Choosing operators to bound an ionization energy: 4 electrons in 4 orbitals of maleimide with its C5–O6 bond stretched to 2.25 Å

Maleimide (C₄H₃NO₂, SMILES O=C1C=CC(=O)N1, with its heavy atoms numbered from the left), with its C5–O6 bond stretched from 1.20 to 2.25 Å. Bond lengths in Å: C5–N 1.38. We keep 4 electrons in 4 localized RHF/6-31G orbitals, and freeze the other 46. Filled in the mean field: 1 = σ(C5–O6), 2 = p(N). Empty: 3 = π*(C5–N), 4 = σ*(C5–O6).

Let a_p and b_p remove an up and a down electron from orbital p, and E_pq = a_p†a_q + b_p†b_q. Then H = Σ h_pq E_pq + ½ Σ (pq|rs) (E_pq E_rs − δ_qr E_ps) is defined by these rounded integrals, with h_pq = h_qp and (pq|rs) = (qp|rs) = (rs|pq). Any others are set to zero. That can drop small repulsion integrals, apart from their mean field, which we add to h. With that and the rounding, this H is only a model of the active space. Energies are in millihartree.
h11 = −1700, h22 = −1699, h33 = −1466, h44 = −915, h14 = −186, h23 = −35
(11|11) = 614, (11|22) = 294, (11|33) = 491, (11|44) = 386, (22|22) = 570, (22|33) = 386, (22|44) = 187, (33|33) = 551, (33|44) = 268, (44|44) = 727
(12|12) = 7, (13|13) = 61, (14|14) = 84, (23|23) = 72, (34|34) = 8
(11|14) = 95, (11|23) = 73, (22|14) = 47, (22|23) = −92, (33|14) = 99, (33|23) = 58, (44|14) = −114, (44|23) = 30
(12|13) = 19, (12|24) = 2, (12|34) = 7, (13|24) = 6, (13|34) = 22, (14|23) = 19, (24|34) = 2

Let E₁ be the lowest energy of this finite-basis H for 4 electrons with total spin 0 (sector 1), and E₂ that for 3 electrons with total spin 1/2 (sector 2), in the same orbitals. To bound E₂ − E₁ we need both energies from both sides. ⟨H⟩ is linear in the moments γ_pq = ⟨E_pq⟩ and Γ(pq|rs) = ⟨E_pq E_rs⟩ − δ_qr γ_ps, the spin-free one- and two-electron reduced density matrices (RDMs). As H is real, we can take the state to be real, with γ_pq = γ_qp and Γ(pq|rs) = Γ(rs|pq) = Γ(qp|sr). Minimizing ⟨H⟩ over all values of the moments that meet a chosen set of necessary conditions is a semidefinite program, and gives a lower bound (the variational 2-RDM method, or bootstrap).

Our operators are the excitations E_pq, the triplet excitations M_pq = √6 b_p†a_q, the singlet pairs S_pq = b_q a_p + b_p a_q, the triplet pairs T_pq = √6 a_q a_p, the hole pairs S† and T†, and c_p = √2 a_p and c†. The square roots only clear fractions. Averaging a state over all directions of its spin leaves γ and Γ unchanged, so we always do so, for trial states too. Then γ and Γ determine the averages of our operators' products. Normal ordering gives
⟨E_pq†E_rs⟩ = δ_pr γ_qs + Γ(qp|rs)
⟨M_pq†M_rs⟩ = 3δ_pr γ_qs − Γ(qp|rs) − 2Γ(qs|rp)
⟨S_pq†S_rs⟩ = Γ(pr|qs) + Γ(ps|qr)
⟨T_pq†T_rs⟩ = Γ(pr|qs) − Γ(ps|qr)
For holes, add 2δ_pq w_rs + 2δ_rs w_pq − δ_ps w_rq − δ_rq w_ps to each Γ(pq|rs), where w = δ − γ.

The N-representability conditions that we impose are:
- Sum rules, two for the number of electrons and one for the total spin: in sector 1, Σ γ_pp = 4, Σ_r Γ(pq|rr) = 3γ_pq and Σ_r Γ(pr|rq) = 0, and in sector 2, Σ γ_pp = 3, Σ_r Γ(pq|rr) = 2γ_pq and Σ Γ(pq|qp) = 0.
- Box bounds: 0 ≤ γ_pp ≤ 2, 0 ≤ Γ(pp|qq) ≤ 4, and any other γ is within ±1 and Γ within ±2.
- ⟨A†A⟩ ≥ 0 for each single operator A above.
- The square O†O has ⟨O†O⟩ ≥ 0 for every real combination O of the operators in a chosen basis, so that their moment matrix ⟨A†B⟩ is positive semidefinite. It has a block for each type of operator, and the constant 1 counts as type E. Complete blocks give the P (S, T), Q (S†, T†) and G (E, M) conditions.

This H is small enough to diagonalize, so we do that first. To make a trial state for each sector, we take the main kets of its exact lowest state, and optimize and round their amplitudes. Each trial state, which we don't normalize, gives an upper bound. In its kets, pq creates the singlet pair a_p†b_q† + a_q†b_p†, pp creates a_p†b_p†, and a lone p creates a_p†.
ψ₁ = 200|11 22⟩ − 17|22 33⟩ − 16|22 44⟩ − 14|11 33⟩ − 8|14 22⟩ − 7|14 23⟩ + 6|11 23⟩ − 3|13 24⟩ + 2|14 33⟩ − 2|23 44⟩
Its energy is U₁ ≈ −4470.867, and its correlation energy, counted from its first ket, is 18.9. The orbitals hold 1.97, 1.98, 0.03 and 0.02 electrons.

ψ₂ = 50|22 1⟩ + 15|23 1⟩ + 7|13 2⟩ + 7|22 4⟩ − 7|33 1⟩ − |24 3⟩ − |33 4⟩
Its energy is U₂ ≈ −4003.358, and its correlation energy, counted from the determinant of its most occupied natural orbitals, is 28. The orbitals hold 0.98, 1.85, 0.15 and 0.02 electrons. We also solve each sector with complete blocks beforehand, and use those bounds and the exact energies to decide when to stop.

Each sector's gap is its U minus its lower bound, a gain is a rise of that bound, and the window on E₂ − E₁ is the sum of the two gaps. We use one basis for both sectors. We start from an empty basis, and add 17 operators by a quick search in sector 1 that, after each solve, takes the candidate with the highest estimated gain per operator. That gives this basis:
Block E: E14, E23, E41, E44
Block M: M11, M14, M22, M23, M41, M44
Block S†: S11†, S14†, S22†, S23†, S33†
Block T: T13, T34
The bounds are then −4590.8 and −4501.

At each step we look for single operators or groups of up to three that would rule out either sector's minimizer, and shortlist them by cheap estimates that use the trial states. We try each candidate by solving both sectors again, and keep the one that narrows the window most per operator. Those that we show or work through are picked afterwards: the winner, the best for each sector alone, and a sample that favours the better ones. We give each with the lowest eigenvalue that its block would have at each sector's minimizer. It can gain only where that is negative. Choices are made before rounding, and ties or very near ties are broken arbitrarily. Gains, losses and computed bounds follow from the rounded gaps, so a very small gain or loss shows as zero. Moments, matrix entries, weights and other diagnostics are each rounded from unrounded values, so they can disagree in the last digits, or show as zero when small. Numbers are computed in floating point unless they are called proved. Proved bounds are rounded outwards, and their differences come from the printed numbers. By the minimizer we mean the optimal moments, taken near their analytic centre if they aren't unique.

The dual solution is a certificate: it writes ⟨H⟩ as the bound plus nonnegative terms, such as weighted squares. A term's slack is its value in ψ, so the slacks add up to the gap and show where the bound, or ψ, falls short. In a tight certificate, an operator's square can therefore have a large weight only if the operator nearly annihilates ψ. A certificate's split into squares isn't unique, so squares that we quote in different places can come from different splits.

Step 1. The gaps are 119.9 and 498. We try 17 candidates, and show 5.
Sector 2. Slack in each block or other part of the certificate, leaving out any that rounds to zero: box bounds 426, single operators 13, E 19, M 8, S† 32.
Sector 2. Terms with most slack, taking at most one from each block: 106(2 + Γ(14|33)) has 213; 138(1 − γ23) has 91; 44(2 + Γ(13|34)) has 88.
The minimizer in sector 2 has Γ(14|33) = −2 (0.01 in ψ₂; coefficient 198 in ⟨H⟩, counting every term with this moment), γ33 = 0.21, γ44 = 0.11, Γ(14|41) = 0.01 and Γ(33|33) = 0. For O = E14 + E33,
⟨O†O⟩ = [γ44 + Γ(14|41)] + [γ33 + Γ(33|33)] + 2Γ(14|33) = 0.12 + 0.21 − 4.00 = −3.67, against 0.23 in ψ₂.
add | eigenvalue in sector 1 | in sector 2 | gain in sector 1 | in sector 2
E13, E43 | 0 | −2.0 | 0.0 | 210
E32 | −0.19 | −0.23 | 17.1 | 9
E33 | −0.92 | −2.6 | 58.7 | 291
E34, E43 | −1.6 | −2.0 | 12.3 | 15
S33, S44 | −4.0 | −4.0 | 16.0 | 16
We keep E33, which counts the electrons in π*(C5–N).

Step 2. The gaps are 61.2 and 206.6. We try 15 candidates, and show 8.
Sector 1. Slack by part: box bounds 28, E 12, M 11, S† 9, T 1.
Sector 1. Terms with most slack: 8.0(2 + Γ(34|34)) has 16; the square of M14 + 0.82 M11 + 0.52 M23 + 0.41 M22 + … with weight 25 has 10.
Sector 1. The off-diagonal moments that lower the minimizer's energy most, relative to ψ₁, are Γ(14|22) = −0.47 (−0.15 in ψ₁; coefficient 94 in ⟨H⟩), Γ(11|14) = −0.23 (−0.08 in ψ₁; coefficient 190 in ⟨H⟩) and Γ(12|43) = −2 (−0.01 in ψ₁; coefficient 14 in ⟨H⟩).
Sector 2. Slack by part: box bounds 120, single operators 8, E 25, M 15, S† 37, T 2.
Sector 2. Terms with most slack: 135(1 − γ23) has 89; the square of S22† + 0.93 S11† + 0.7 S14† + 0.58 S33† + … with weight 30 has 32; the square of E44 − 0.96 E14 − 0.41 E23 − 0.38 E41 + … with weight 106 has 18.
The minimizer in sector 2 has Γ(24|34) = −2 (0.00 in ψ₂; coefficient 4 in ⟨H⟩) and Γ(34|34) = −2 (0.00 in ψ₂; coefficient 8 in ⟨H⟩). For A = S23†, B = S44† and C = S33†,
⟨A†A⟩ = 2 − γ22 − γ33 + Γ(22|33) + Γ(23|32) = 0.71
⟨A†B⟩ = 2Γ(24|34) = −4, ⟨B†B⟩ = 4 − 4γ44 + 2Γ(44|44) = 3.73
⟨A†C⟩ = −2γ23 + 2Γ(23|33) = −1.49, ⟨B†C⟩ = 2Γ(34|34) = −4, ⟨C†C⟩ = 4 − 4γ33 + 2Γ(33|33) = 3.15
So O = A + 0.9B + 0.7C has ⟨O†O⟩ = −9.1, against 4.0 in ψ₂.
add | eigenvalue 1 | eigenvalue 2 | gain 1 | gain 2
1 | −0.051 | −0.56 | 3.8 | 54.7
E11 | −0.034 | −0.058 | 1.9 | 1.3
E22 | −0.084 | −1.7 | 5.5 | 102.4
E32 | −0.093 | −1.0 | 5.0 | 70.7
E34, E43 | −1.8 | −1.9 | 14.6 | 16.0
M32 | −0.28 | −1.9 | 6.2 | 61.3
M33 | 0 | −1.2 | 0.0 | 28.7
S44† | −3.7 | −4.0 | 24.4 | 27.2
We keep E22, which counts the electrons in p(N). To see why E23 and E22 go together, note that E23|23 1⟩ = E22|22 1⟩ and E23|13 2⟩ = −0.5 E22|22 1⟩. In ψ₂, |23 1⟩, |13 2⟩ and |22 1⟩ have amplitudes 15, 7 and 50, so they cancel in E23 − 0.23 E22. Its square averages to 0.067 in ψ₂, against 0.21 for E23 alone. The new certificate in sector 2 has E22 in the square of E23 − 0.33 E22 − 0.29 E44 + 0.14 E41 + …, with weight 110, and its cross terms with E22 supply −73 of the coefficient −184 of Γ(22|23) in ⟨H⟩.

Step 3. The gaps are 55.7 and 104.2. We try 13 candidates, and show 9.
Sector 2. Off the diagonal, the energy is lowered most by Γ(13|43) = −0.87 (0.00 in ψ₂; coefficient 44 in ⟨H⟩), Γ(22|23) = 0.59 (0.39 in ψ₂; coefficient −184 in ⟨H⟩), Γ(14|22) = 0.00 (0.25 in ψ₂; coefficient 94 in ⟨H⟩) and Γ(23|23) = −0.56 (−0.24 in ψ₂; coefficient 72 in ⟨H⟩).
The minimizer in sector 2 has Γ(24|34) = −2 (0.00 in ψ₂; coefficient 4 in ⟨H⟩), γ22 = 1.63, γ33 = 0.30, γ44 = 0.07, Γ(22|33) = 0.06, Γ(23|32) = 0.06 and Γ(44|44) = 0. For O = S23† + 0.7 S44†,
⟨O†O⟩ = [2 − γ22 − γ33 + Γ(22|33) + Γ(23|32)] + 0.49[4 − 4γ44 + 2Γ(44|44)] + 2.8Γ(24|34) = 0.19 + 1.82 − 5.60 = −3.59, against 2.1 in ψ₂.
add | eigenvalue 1 | eigenvalue 2 | gain 1 | gain 2
1 | −0.029 | −0.083 | 5.6 | 17.3
E11 | −0.066 | −0.28 | 5.6 | 17.3
E32 | −0.083 | −0.31 | 5.0 | 21.3
E34, E43 | −1.9 | −1.9 | 15.0 | 15.9
M33 | 0 | −0.65 | 0.0 | 12.4
M34, M43 | −6.0 | −5.5 | 16.0 | 15.1
S33, S44 | −4.0 | −3.8 | 16.0 | 16.0
S44† | −3.5 | −3.8 | 27.7 | 24.2
T12 | −0.0043 | −0.11 | 0.1 | 1.9
We keep S44†, which puts a singlet pair into σ*(C5–O6). Note that S11†|22 44⟩ = S44†|11 22⟩. These kets have amplitudes −16 and 200 in ψ₁, so they cancel in S11† + 0.08 S44†. Its square averages to 0.029 in ψ₁, against 0.054 for S11† alone. The new certificate in sector 1 has S44† in the square of S11† + 0.72 S14† + 0.17 S33† + 0.13 S44† + …, with weight 89, and its cross terms with S44† supply all of the coefficient 8 of Γ(34|34) in ⟨H⟩.

Step 4. The gaps are 28.04 and 80.0. We try 14 candidates, and show 9.
Sector 2. Terms with most slack: the square of S22† + 0.89 S11† + 0.67 S14† + 0.63 S33† + … with weight 27 has 35; the square of E14 − 0.97 E23 − 0.56 E44 + 0.34 E22 + … with weight 63 has 19.
The minimizer in sector 2 has Γ(23|23) = −0.55 (−0.24 in ψ₂; coefficient 72 in ⟨H⟩), Γ(22|23) = 0.60 (0.39 in ψ₂; coefficient −184 in ⟨H⟩), γ23 = 0.46 (0.34 in ψ₂; coefficient −70 in ⟨H⟩), γ22 = 1.62, γ33 = 0.31, Γ(22|22) = 1.45 and Γ(23|32) = 0.08. For O = E23 − 0.4 E22 + 0.4 E32,
⟨O†O⟩ = [γ33 + Γ(23|32)] + 0.16[γ22 + Γ(22|22)] + 0.16[γ22 + Γ(23|32)] − 0.8[γ23 + Γ(22|23)] + 0.8Γ(23|23) − 0.32Γ(22|23) = 0.39 + 0.49 + 0.27 − 0.85 − 0.44 − 0.19 = −0.33, against 0.19 in ψ₂.
add | eigenvalue 1 | eigenvalue 2 | gain 1 | gain 2
1 | −0.019 | −0.10 | 2.43 | 17.9
E13, E34 | −0.14 | −0.84 | 1.59 | 11.9
E32 | −0.059 | −0.32 | 4.95 | 21.6
M12, M13, M34 | −2.0 | −3.7 | 5.68 | 28.1
M12, M34 | −1.9 | −1.5 | 3.80 | 3.7
M21, M43 | −2.0 | −1.9 | 3.94 | 4.1
M33 | 0 | −0.71 | 0.00 | 14.1
T14, T23 | −4.0 | −3.6 | 3.98 | 3.6
T14†, T23† | −4.0 | −2.3 | 3.98 | 2.9
We keep E32, which moves an electron from p(N) to π*(C5–N). The new certificate in sector 2 has E32 in the square of E23 − 0.33 E44 − 0.29 E22 + 0.29 E32 + …, with weight 88, and its cross terms with E32 supply 51 of the coefficient 72 of Γ(23|23) in ⟨H⟩.

Step 5. The gaps are 23.09 and 58.4. We try 13 candidates, and show 7.
The minimizer in sector 2 has γ33 = 0.248 (0.15 in ψ₂), Γ(22|22) = 1.473 (1.73 in ψ₂), γ22 = 1.690, Γ(22|33) = 0.094 and Γ(33|33) = 0.090. For O = E33 + 0.9 E22 − 1.8,
⟨O†O⟩ = [γ33 + Γ(33|33)] + 0.81[γ22 + Γ(22|22)] + 3.24 + 1.8Γ(22|33) − 3.6γ33 − 3.24γ22 = 0.338 + 2.562 + 3.240 + 0.169 − 0.893 − 5.476 = −0.060, against 0.0018 in ψ₂.
add | eigenvalue 1 | eigenvalue 2 | gain 1 | gain 2
1 | −0.018 | −0.060 | 2.42 | 7.8
E13, E34 | −0.12 | −0.82 | 1.47 | 13.6
M12, M34 | −1.9 | −1.3 | 3.75 | 3.4
M13, M24, M34 | −2.0 | −2.6 | 5.93 | 16.3
S14, S33 | −0.29 | −1.5 | 1.65 | 13.9
T14, T23 | −4.0 | −3.7 | 3.98 | 3.8
T24 | −0.0045 | −0.032 | 0.08 | 0.1
We keep the constant.

Step 6. The gaps are 20.67 and 50.6. We try 11 candidates, and show 6.
Sector 1. Terms with most slack: the square of S11† + 0.72 S14† + 0.22 S22† + 0.2 S33† + … with weight 80 has 6; the square of E14 − 0.97 E44 + 0.63 E33 − 0.46 + … with weight 122 has 5; 2.0(2 − Γ(13|42)) has 4.0.
The minimizer in sector 2 has Γ(13|34) = −0.18 (−0.01 in ψ₂; coefficient 44 in ⟨H⟩), Γ(33|33) = 0.13 (0.03 in ψ₂), γ33 = 0.18, γ44 = 0.03, Γ(11|44) = 0.01, Γ(14|33) = −0.05 and Γ(14|41) = 0.01. For O = M14 − 0.9 M33,
⟨O†O⟩ = [3γ44 − 2Γ(11|44) − Γ(14|41)] + 0.81[3γ33 − 3Γ(33|33)] + 1.8[2Γ(13|34) + Γ(14|33)] = 0.06 + 0.12 − 0.74 = −0.56, against 0.32 in ψ₂.
add | eigenvalue 1 | eigenvalue 2 | gain 1 | gain 2
E13, E34 | −0.13 | −0.88 | 1.73 | 15.3
M12, M34 | −1.9 | −1.4 | 3.78 | 4.0
M32 | −0.10 | −0.079 | 2.09 | 2.2
M33 | 0 | −0.35 | 0.00 | 9.7
S14, S33 | −0.28 | −1.7 | 2.34 | 15.8
T14, T23 | −3.9 | −3.6 | 3.99 | 3.6
We keep M33, which flips the spin in π*(C5–N).

Step 7. The gaps are 20.67 and 40.9. We try 10 candidates, and show 9.
Sector 2. Slack by part: box bounds 4.0, single operators 1.4, E 4.5, M 6.1, S† 24.9.
Sector 2. Terms with most slack: the square of S11† + 0.72 S14† + 0.43 S33† + 0.27 S23† + … with weight 36 has 25.
Sector 2. Off the diagonal, the energy is lowered most by Γ(13|43) = −0.86 (0.00 in ψ₂; coefficient 44 in ⟨H⟩), Γ(12|43) = −1.70 (0.00 in ψ₂; coefficient 14 in ⟨H⟩) and Γ(14|22) = 0.05 (0.25 in ψ₂; coefficient 94 in ⟨H⟩).
The minimizer in sector 2 has Γ(13|43) = −0.86 (0.00 in ψ₂; coefficient 44 in ⟨H⟩), Γ(11|44) = 0, Γ(14|41) = 0 and Γ(33|33) = 0.04. For O = S14 + S33,
⟨O†O⟩ = [Γ(11|44) + Γ(14|41)] + 2Γ(33|33) + 4Γ(13|43) = 0.00 + 0.08 − 3.44 = −3.36, against 0.07 in ψ₂.
add | eigenvalue 1 | eigenvalue 2 | gain 1 | gain 2
E13, E24 | −2.0 | −2.0 | 3.95 | 4.0
E13, E34 | −0.13 | −0.84 | 1.73 | 12.8
M12, M34 | −1.9 | −1.3 | 3.78 | 4.1
M21, M43 | −2.0 | −2.0 | 3.91 | 4.0
M32 | −0.10 | −0.046 | 2.09 | 0.9
S14, S33 | −0.28 | −1.7 | 2.34 | 13.5
T12 | 0.020 | −0.0087 | 0.00 | 0.0
T24 | 0.011 | −0.035 | 0.00 | 0.2
T14†, T23† | −3.9 | −2.4 | 3.99 | 3.1
We keep S14 and S33. Since S33 takes an electron from the nearly empty π*(C5–N), it nearly annihilates ψ₂, and its square averages to only 0.068 there. The new certificate in sector 2 has S33 in the square of S14 + 0.07 S33, with weight 87, and its cross terms with S33 supply 23 of the coefficient 44 of Γ(13|43) in ⟨H⟩.

Step 8. The gaps are 18.33 and 27.44. We try 11 candidates, and show 8.
The minimizer in sector 2 has Γ(34|34) = −0.82 (0.00 in ψ₂; coefficient 8 in ⟨H⟩), Γ(33|33) = 0.04 and Γ(44|44) = 0. For O = S33 + S44,
⟨O†O⟩ = 2Γ(33|33) + 2Γ(44|44) + 4Γ(34|34) = 0.08 + 0.00 − 3.28 = −3.20, against 0.07 in ψ₂.
add | eigenvalue 1 | eigenvalue 2 | gain 1 | gain 2
E12, E34 | −1.9 | −1.5 | 3.83 | 3.44
E21, E43 | −1.9 | −1.8 | 3.90 | 3.59
S11 | −0.080 | −0.49 | 1.19 | 2.32
S22 | −0.016 | −0.038 | 0.25 | 0.12
S44 | −0.72 | −1.6 | 3.01 | 4.40
T12 | 0.0055 | −0.0078 | 0.00 | 0.07
T14, T23 | −3.9 | −3.8 | 4.00 | 3.81
T24 | 0.0059 | −0.0053 | 0.00 | 0.03
We keep S44, which takes a singlet pair from σ*(C5–O6). Since S44 takes an electron from the nearly empty σ*(C5–O6), it nearly annihilates ψ₂, and its square averages to about 0 there. The new certificate in sector 2 has S44 in the square of S44 − 0.24 S14 + …, with weight 150, and its cross terms with S44 supply −141 of the coefficient −228 of Γ(14|44) in ⟨H⟩.

Step 9. The gaps are 15.32 and 23.04. We try 9 candidates, and show 5.
Sector 1. Slack by part: box bounds 4.0, single operators 0.2, E 3.7, M 3.4, S 1.5, S† 2.5.
The minimizer in sector 2 has Γ(12|43) = −2 (0.00 in ψ₂; coefficient 14 in ⟨H⟩) and Γ(13|42) = 1.82 (0.00 in ψ₂; coefficient 12 in ⟨H⟩). For A = T23† and B = T14†,
⟨A†A⟩ = 6 − 3γ22 − 3γ33 + Γ(22|33) − Γ(23|32) = 0.05
⟨A†B⟩ = Γ(12|43) − Γ(13|42) = −3.82, ⟨B†B⟩ = 6 − 3γ11 − 3γ44 + Γ(11|44) − Γ(14|41) = 2.97
So O = A + 0.7B has ⟨O†O⟩ = −3.8, against 1.5 in ψ₂.
add | eigenvalue 1 | eigenvalue 2 | gain 1 | gain 2
E21, E43 | −2.0 | −1.9 | 3.97 | 3.69
M13, M24 | −1.9 | −2.0 | 3.86 | 4.01
S11 | −0.12 | −0.57 | 2.98 | 8.38
T14, T23 | −4.0 | −3.8 | 4.00 | 3.82
T14†, T23† | −4.0 | −2.6 | 4.00 | 3.40
We keep S11, which takes a singlet pair from σ(C5–O6).

Step 10. The gaps are 12.34 and 14.66. We try 8 candidates, and show 7.
Sector 1. Terms with most slack: 2.0(2 + Γ(12|43)) has 4.0; the square of E44 − 0.84 E14 − 0.71 E33 − 0.3 + … with weight 52 has 2.6; the square of M23 − 0.52 M33 − 0.49 M11 − 0.37 M44 + … with weight 36 has 2.3.
The minimizer in sector 2 has Γ(23|23) = −0.328 (−0.24 in ψ₂; coefficient 72 in ⟨H⟩), Γ(12|31) = −0.448 (−0.37 in ψ₂; coefficient 38 in ⟨H⟩), Γ(23|32) = 0.095 (0.065 in ψ₂; coefficient 72 in ⟨H⟩), γ11 = 1.03, γ22 = 1.78, γ33 = 0.171, Γ(11|11) = 0.09, Γ(11|23) = 0.31 and Γ(22|33) = 0.095. For O = M23 − 0.2 M11 − 0.2 M32,
⟨O†O⟩ = [3γ33 − 2Γ(22|33) − Γ(23|32)] + 0.04[3γ11 − 3Γ(11|11)] + 0.04[3γ22 − 2Γ(22|33) − Γ(23|32)] + 0.32[Γ(11|23) + 2Γ(12|31)] + 1.2Γ(23|23) = 0.228 + 0.113 + 0.202 − 0.188 − 0.394 = −0.039, against 0.059 in ψ₂.
add | eigenvalue 1 | eigenvalue 2 | gain 1 | gain 2
E21, E43 | −2.0 | −1.8 | 3.97 | 3.67
M13, M24 | −1.9 | −2.1 | 3.85 | 4.27
M32 | −0.078 | −0.084 | 1.54 | 1.69
S22 | −0.027 | −0.076 | 0.84 | 1.81
S23 | −0.12 | −0.24 | 0.16 | 2.44
T14, T23 | −4.0 | −3.8 | 3.98 | 3.75
T24 | −0.056 | −0.071 | 1.09 | 0.62
We keep M13 and M24.

Step 11. The gaps are 8.49 and 10.39. We try 18 candidates, and show 6.
Sector 1. Slack by part: single operators 0.2, E 3.5, M 3.2, S 0.4, S† 1.2.
Sector 1. Off the diagonal, the energy is lowered most by Γ(11|14) = −0.12 (−0.08 in ψ₁; coefficient 190 in ⟨H⟩), Γ(14|22) = −0.21 (−0.15 in ψ₁; coefficient 94 in ⟨H⟩), Γ(23|23) = −0.20 (−0.14 in ψ₁; coefficient 72 in ⟨H⟩) and Γ(13|13) = −0.22 (−0.17 in ψ₁; coefficient 61 in ⟨H⟩).
Sector 2. Slack by part: single operators 1.8, E 2.0, M 4.1, S 0.8, S† 1.7.
Sector 2. Off the diagonal, the energy is lowered most by Γ(23|23) = −0.34 (−0.24 in ψ₂; coefficient 72 in ⟨H⟩), Γ(14|33) = −0.012 (0.012 in ψ₂; coefficient 198 in ⟨H⟩), Γ(13|13) = −0.08 (0.00 in ψ₂; coefficient 61 in ⟨H⟩) and Γ(11|23) = 0.308 (0.337 in ψ₂; coefficient 146 in ⟨H⟩).
The minimizer in sector 2 has Γ(23|23) = −0.336 (−0.24 in ψ₂; coefficient 72 in ⟨H⟩), Γ(12|31) = −0.450 (−0.37 in ψ₂; coefficient 38 in ⟨H⟩), Γ(23|32) = 0.097 (0.065 in ψ₂; coefficient 72 in ⟨H⟩), γ11 = 1.02, γ22 = 1.78, γ33 = 0.172, Γ(11|11) = 0.08, Γ(11|23) = 0.31 and Γ(22|33) = 0.097. For O = M23 − 0.2 M11 − 0.2 M32,
⟨O†O⟩ = [3γ33 − 2Γ(22|33) − Γ(23|32)] + 0.04[3γ11 − 3Γ(11|11)] + 0.04[3γ22 − 2Γ(22|33) − Γ(23|32)] + 0.32[Γ(11|23) + 2Γ(12|31)] + 1.2Γ(23|23) = 0.225 + 0.113 + 0.202 − 0.189 − 0.403 = −0.052, against 0.059 in ψ₂.
add | eigenvalue 1 | eigenvalue 2 | gain 1 | gain 2
M32 | −0.079 | −0.092 | 1.54 | 1.72
M43 | −0.17 | −0.18 | 0.05 | 0.13
S22 | −0.027 | −0.080 | 0.83 | 1.88
S23 | −0.12 | −0.27 | 0.13 | 2.06
T14, T23 | −0.12 | −0.38 | 0.13 | 0.24
T24 | −0.057 | −0.038 | 1.16 | 0.66
We keep M32, which moves an electron from p(N) to π*(C5–N) and flips its spin. Note that M23|33 1⟩ = −M32|22 1⟩. These kets have amplitudes −7 and 50 in ψ₂, so they cancel in M23 − 0.14 M32. Its square averages to 0.052 in ψ₂, against 0.15 for M23 alone. The new certificate in sector 2 has M32 in the square of M23 − 0.54 M14 − 0.13 M32 + 0.13 M33 + …, with weight 34, and its cross terms with M32 supply 27 of the coefficient 72 of Γ(23|23) in ⟨H⟩.

Step 12. The gaps are 6.95 and 8.67. We try 18 candidates, and show 6.
Sector 1. Terms with most slack: the square of E44 − 0.93 E14 − 0.79 E33 − 0.34 E23 + … with weight 50 has 2.6; the square of M23 − 0.09 M32 − 0.08 M41 − 0.05 M33 + … with weight 43 has 1.1.
The minimizer in sector 2 has Γ(24|34) = −0.10 (0.00 in ψ₂; coefficient 4 in ⟨H⟩), Γ(22|33) = 0.10, Γ(23|32) = 0.07 and Γ(44|44) = 0.00. For O = S44 + 0.6 S23,
⟨O†O⟩ = 2Γ(44|44) + 0.36[Γ(22|33) + Γ(23|32)] + 2.4Γ(24|34) = 0.000 + 0.061 − 0.240 = −0.179, against 0.065 in ψ₂.
add | eigenvalue 1 | eigenvalue 2 | gain 1 | gain 2
M21, M42, M43 | −0.11 | −0.33 | 0.26 | 0.57
M21, M43 | −0.10 | −0.30 | 0.18 | 0.50
S23 | −0.068 | −0.22 | 0.09 | 1.96
S13†, S24† | −0.016 | 0 | 0.64 | 0.00
T24 | −0.060 | −0.060 | 1.15 | 0.78
T13†, T24† | −0.059 | 0.60 | 1.09 | 0.00
We keep S23, which takes a singlet pair from p(N) and π*(C5–N).

Step 13. The gaps are 6.86 and 6.71. We try 16 candidates, and show 5.
The minimizer in sector 1 has Γ(13|42) = 0.08 (0.00 in ψ₁; coefficient 12 in ⟨H⟩) and Γ(12|43) = −0.08 (−0.01 in ψ₁; coefficient 14 in ⟨H⟩). For A = T23† and B = T14†,
⟨A†A⟩ = 6 − 3γ22 − 3γ33 + Γ(22|33) − Γ(23|32) = 0
⟨A†B⟩ = Γ(12|43) − Γ(13|42) = −0.17, ⟨B†B⟩ = 6 − 3γ11 − 3γ44 + Γ(11|44) − Γ(14|41) = 0.03
So O = A + 0.9B has ⟨O†O⟩ = −0.28, against 0.023 in ψ₁.
add | eigenvalue 1 | eigenvalue 2 | gain 1 | gain 2
M12 | −0.0026 | −0.0087 | 0.01 | 0.02
M43 | −0.0041 | −0.00010 | 0.01 | 0.00
S13, S34 | −0.0067 | −0.033 | 0.37 | 1.34
T24 | −0.062 | −0.059 | 1.45 | 0.91
T14†, T23† | −0.15 | 0.12 | 0.17 | 0.00
We keep T24, which takes a triplet pair from p(N) and σ*(C5–O6).

Step 14. The gaps are 5.41 and 5.80. We try 15 candidates, and show 7.
Sector 2. Slack by part: single operators 1.4, E 0.5, M 2.9, S† 0.5, T 0.5.
Sector 2. Off the diagonal, the energy is lowered most by γ14 = 0.144 (0.129 in ψ₂; coefficient −372 in ⟨H⟩), Γ(11|23) = 0.315 (0.337 in ψ₂; coefficient 146 in ⟨H⟩), Γ(13|13) = −0.05 (0.00 in ψ₂; coefficient 61 in ⟨H⟩) and Γ(12|31) = −0.44 (−0.37 in ψ₂; coefficient 38 in ⟨H⟩).
The minimizer in sector 1 has Γ(12|34) = −0.038 (−0.012 in ψ₁; coefficient 14 in ⟨H⟩) and Γ(14|22) = −0.23 (−0.15 in ψ₁; coefficient 94 in ⟨H⟩). For A = T13, B = T24 and C = T12,
⟨A†A⟩ = Γ(11|33) − Γ(13|31) = 0.045
⟨A†B⟩ = Γ(12|34) − Γ(14|32) = −0.052, ⟨B†B⟩ = Γ(22|44) − Γ(24|42) = 0.065
⟨A†C⟩ = Γ(11|23) − Γ(12|31) = 0.29, ⟨B†C⟩ = Γ(12|24) − Γ(14|22) = 0.36, ⟨C†C⟩ = Γ(11|22) − Γ(12|21) = 5.82
So O = A + 0.9B − 0.1C has ⟨O†O⟩ = −0.061, against 0.029 in ψ₁.
add | eigenvalue 1 | eigenvalue 2 | gain 1 | gain 2
E21, E34 | −0.016 | −0.0090 | 0.87 | 0.50
M21 | −0.012 | −0.00012 | 0.11 | 0.00
M34 | −0.000062 | −0.00050 | 0.00 | 0.00
S12, S13, S34 | −0.012 | −0.047 | 0.38 | 1.68
S22 | −0.022 | −0.024 | 0.90 | 0.70
T12 | −0.035 | −0.0047 | 1.36 | 0.23
T14, T23 | −0.10 | −0.17 | 0.11 | 0.17
We keep S22, which takes a singlet pair from p(N). Note that S33|11 33⟩ = S22|11 22⟩. These kets have amplitudes −14 and 200 in ψ₁, so they cancel in S33 + 0.07 S22. Its square averages to 0.029 in ψ₁, against 0.048 for S33 alone. The new certificate in sector 1 has S22 in the square of S33 + 0.16 S14 + 0.1 S11 + 0.09 S22 + …, with weight 75, and its cross terms with S22 supply 26 of the coefficient 72 of Γ(23|23) in ⟨H⟩.

Step 15. The gaps are 4.51 and 5.10. We try 15 candidates, and show 9.
Sector 2. Terms with most slack: the square of M23 + 0.33 M14 − 0.25 M33 − 0.19 M11 + … with weight 55 has 1.6; the square of S13 with weight 73 has 1.2; the square of E14 − 0.54 E22 + 0.54 E23 + 0.65 + … with weight 103 has 0.5.
The minimizer in sector 1 has Γ(12|34) = −0.043 (−0.012 in ψ₁; coefficient 14 in ⟨H⟩), γ11 = 1.956, γ14 = −0.13, γ44 = 0.038, Γ(12|21) = −1.938, Γ(12|31) = −0.12, Γ(13|31) = −0.02, Γ(13|34) = −0.01 and Γ(34|43) = −0.015. For O = E21 + E34 + 0.1 E31,
⟨O†O⟩ = [γ11 + Γ(12|21)] + [γ44 + Γ(34|43)] + 0.01[γ11 + Γ(13|31)] + 2Γ(12|34) + 0.2Γ(12|31) + 0.2[γ14 + Γ(13|34)] = 0.018 + 0.023 + 0.019 − 0.086 − 0.024 − 0.028 = −0.078, against 0.0058 in ψ₁.
add | eigenvalue 1 | eigenvalue 2 | gain 1 | gain 2
E12, E43 | −0.016 | 0 | 0.51 | 0.00
E21, E31, E34 | −0.040 | −0.017 | 1.77 | 0.64
M12 | −0.0029 | −0.017 | 0.01 | 0.05
M21 | −0.0047 | −0.0019 | 0.02 | 0.01
M31 | −0.0060 | −0.0043 | 0.03 | 0.02
M42 | −0.010 | −0.00013 | 0.02 | 0.00
S13, S34 | −0.0044 | −0.034 | 0.20 | 1.25
T12 | −0.045 | −0.0032 | 1.90 | 0.15
T14, T23 | −0.067 | −0.12 | 0.08 | 0.12
We keep T12, which takes a triplet pair from σ(C5–O6) and p(N).

With 17 operators added, the gaps are 2.612 and 4.95. We stop here to keep the program small. Complete blocks would leave 1.348 and 2.497. This is what each of the earlier choices is now worth:
operators | loss in sector 1 if removed | in sector 2
E33 | 0.059 | 0.31
E22 | 0.105 | 0.91
S44† | 1.26 | 0.07
E32 | 3.79 | 3.05
1 | 0.115 | 0.56
M33 | 0.000 | 3.12
S14, S33 | 9.82 | 28.7
S44 | 7.61 | 12.19
S11 | 5.08 | 10.70
M13, M24 | 4.00 | 3.90
M32 | 1.47 | 1.38
S23 | 0.039 | 0.99
T24 | 4.04 | 0.98
S22 | 1.44 | 0.62

The sum-of-squares certificate for the conditions that we chose, rounded to rational numbers and verified in exact arithmetic, proves E₁ ≥ −4473.480. These are some of its main squares:
weight | operator | slack
138 | S44 − 0.68 S14 + 0.05 S11 + … | 0.18
81 | S33 + 0.14 S14 + 0.1 S23 + 0.1 S11 + … | 0.11
78 | S11† + 0.12 S23† + 0.09 S33† + 0.08 S44† + … | 0.10
66 | E23 + 0.95 E14 − 0.53 E22 + 1.08 + … | 0.26
Note that S44|22 44⟩ = S11|11 22⟩. These kets have amplitudes −16 and 200 in ψ₁, so they cancel in S44 + 0.08 S11. Its square averages to 0.00057 in ψ₁, against 0.026 for S44 alone.

The sum-of-squares certificate for the conditions that we chose, rounded to rational numbers and verified in exact arithmetic, proves E₂ ≥ −4008.31. These are some of its main squares:
weight | operator | slack
68 | M23 − 0.16 M11 − 0.11 M33 − 0.11 M32 + … | 1.5
68 | S23 − 0.25 S22 − 0.09 S11 − 0.03 S33 | 0.2
57 | S11† + 0.28 S23† + 0.27 S14† + 0.08 S33† + … | 0.2
45 | E22 − 0.71 E23 + 0.63 E33 − 1.64 + … | 0.1

With the trial states, we have proved −4473.48 ≤ E₁ ≤ −4470.86 and −4008.31 ≤ E₂ ≤ −4003.35, and so 462.55 ≤ E₂ − E₁ ≤ 470.13. In particular, sector 1 is the lower. This holds for this rounded H, and is not a bound for the real molecule. Our earlier diagonalization gave E₂ − E₁ ≈ 467.56.